Density-matrix conditions for triafulvalene in the Pariser–Parr–Pople model

The molecule is C₆H₄, with the SMILES C1=CC1=C1C=C1. Its six carbons, numbered in that order, have one π orbital each, and the seven bonds are 1–2–3–4–5–6, 1–3 and 4–6. The Hamiltonian is H = −Σ tᵢⱼhᵢⱼ + U Σ nᵢ↑nᵢ↓ + Σ Vᵢⱼ(nᵢ − 1)(nⱼ − 1), where hᵢⱼ = Σσ (c†ᵢσ cⱼσ + h.c.) hops along a bond. The hopping tᵢⱼ is 2.6 eV on 1–2, 3–4 and 5–6, and 2.2 eV on the other bonds, with U = 8 eV. The geometry is idealized as flat, with bonds of 1.4 Å, regular rings and radial bonds from the rings; 1–3–4–6 is trans. The last sum has each pair of atoms once. At r Å apart, Vᵢⱼ is the screened form U/(2√(1 + 0.6117r²)) rounded to 0.01 eV, which at the shortest distances gives 2.70 eV at 1.40 Å, 1.71 eV at 2.70 Å and 1.27 eV at 3.82 Å.

We bound E₀, the lowest energy of this finite lattice model with six π electrons and any spin, by minimizing ⟨H⟩ under conditions that every two-electron density matrix obeys. The dual solutions are verified in interval arithmetic.

Bounds are rounded outwards (lower ones down, upper ones up). Gaps, gains and their percentages come from the printed numbers.

The Hückel levels are −5.711, −4.055, 0.511, 2.600 (twice) and 4.055 eV, so six free electrons close a shell below a gap of 2.089 eV. The best determinant found, which breaks spin symmetry with |n↑ − n↓| up to 0.36, gives E₀ ≤ −10.3379 eV and a Lanczos vector of spin 0 over 400 determinants gives E₀ ≤ −11.8774 eV, a correlation energy of 1.5395 eV.

Averaged over spin rotations and the four permutations of the atoms that preserve H, the one- and two-electron density matrices have 117 distinct entries, which fix ⟨H⟩ and are tied by ⟨Σnᵢ⟩ = 6 and ⟨c†c(Σnᵢ − 6)⟩ = 0. Condition D asks for ⟨A†A⟩ ≥ 0 for every combination A of products cc, which gives blocks of 21 singlet and 15 triplet pairs. Alone, it lets all 15 electron pairs take the ground state of two electrons with the one-body terms divided by 5, after the products of charges are expanded. That energy is at least −4.4523 eV for a singlet and −4.4289 eV for a triplet, so E₀ ≥ 30.68 + 15×(−4.4523) = −36.1045 eV. This puts 3.87 electrons in one orbital.

Q does the same for c†c†, and G for c†c less a constant, with 36 charge and 36 spin operators. T1 and T2 ask for ⟨A†A + AA†⟩ ≥ 0 with A made of ccc or of c†cc, in which three-electron terms cancel; T2 has 216 spin-½ and 90 spin-3/2 operators. Symmetry splits the blocks further.

conditions | largest block | seconds | E₀ ≥ | gap/correlation energy
DQ | 8 | 0.1 | −12.864 | 64%
DG | 10 | 0.2 | −12.052 | 11%
DQG | 10 | 0.2 | −11.9465 | 4.5%
DQG + T1 | 18 | 0.4 | −11.8861 | 0.57%
DQG + T2 terms within a bond | 14 | 0.3 | −11.9445 | 4.4%
DQG + T2 terms on any two atoms | 26 | 0.4 | −11.9252 | 3.1%
DQG + T1 + T2 | 56 | 1.8 | −11.8790 | 0.10%

The optima found violate the missing conditions by these lowest eigenvalues, for A with a unit vector of coefficients over distinct products of spin orbitals.

optimum | Q (singlet, triplet) | G (charge, spin) | T1 (spin ½, 3/2) | T2 (spin ½, 3/2)
D | −2.0, −2.0 | −5.6, −7.7 | −2.0, −2.0 | −7.7, −7.7
DQ | imposed | −0.25, −0.12 | −0.082, −0.031 | −0.25, −0.16
DG | −0.040, −0.0037 | imposed | −0.024, −0.011 | −0.049, −0.022
DQG | imposed | imposed | −0.011, −0.0064 | −0.014, −0.012
DQG + T1 | imposed | imposed | imposed | −0.0013, −0.0019

A most violated T2 operator at the DQG optimum has 3%, 77% and 20% of its weight on one, two and three atoms. Of the 0.0675 eV that T1 and T2 gain together, T1 alone brings 89% and T2 within bonds 3%. Taking one block out of DQG lowers its unrounded bound (in eV) by 0.306 for G's charge block, 0.157 for G's spin block, 0.074 for Q's singlets, 0.052 for D's singlets and 0.010 for Q's triplets, and by under 0.001 for D's triplets. Some of the uncertified optimal moments compare with the symmetry-averaged trial state's as follows.

moment | DQ | DQG | all five | trial state
⟨n₁⟩ | 0.945 | 0.946 | 0.943 | 0.943
⟨n₃⟩ | 1.111 | 1.109 | 1.113 | 1.113
⟨n₁↑n₁↓⟩ | 0.095 | 0.121 | 0.124 | 0.124
⟨n₃↑n₃↓⟩ | 0.182 | 0.214 | 0.226 | 0.226
⟨h₁₂⟩ | 1.760 | 1.645 | 1.683 | 1.684
⟨h₁₃⟩ | 0.433 | 0.487 | 0.464 | 0.463
⟨h₃₄⟩ | 1.651 | 1.549 | 1.592 | 1.593
⟨S₁·S₂⟩ | −0.649 | −0.466 | −0.477 | −0.478
⟨S₁·S₃⟩ | −0.024 | −0.030 | −0.014 | −0.014
⟨S₃·S₄⟩ | −0.625 | −0.405 | −0.414 | −0.414
natural occupation 2 | 1.939 | 1.923 | 1.922 | 1.922
natural occupation 3 | 1.931 | 1.788 | 1.836 | 1.837
natural occupation 4 | 0.067 | 0.123 | 0.102 | 0.102
natural occupation 5 | 0.063 | 0.122 | 0.101 | 0.101

As the electron number N varies, the first three rungs give these lower bounds.

N | best determinant | trial spin | E₀ ≤ | DQ | DG | DQG | last gap/correlation energy
4 | −14.346 | 0 | −15.083 | −15.616 | −15.116 | −15.106 | 3.1%
5 | −13.930 | 1/2 | −14.804 | −15.793 | −15.172 | −15.064 | 30%
6 | −10.3379 | 0 | −11.8774 | −12.864 | −12.052 | −11.9465 | 4.5%
7 | −2.935 | 1/2 | −3.830 | −5.367 | −5.031 | −4.297 | 52%
8 | 6.307 | 0 | 5.862 | 4.254 | 5.008 | 5.827 | 7.9%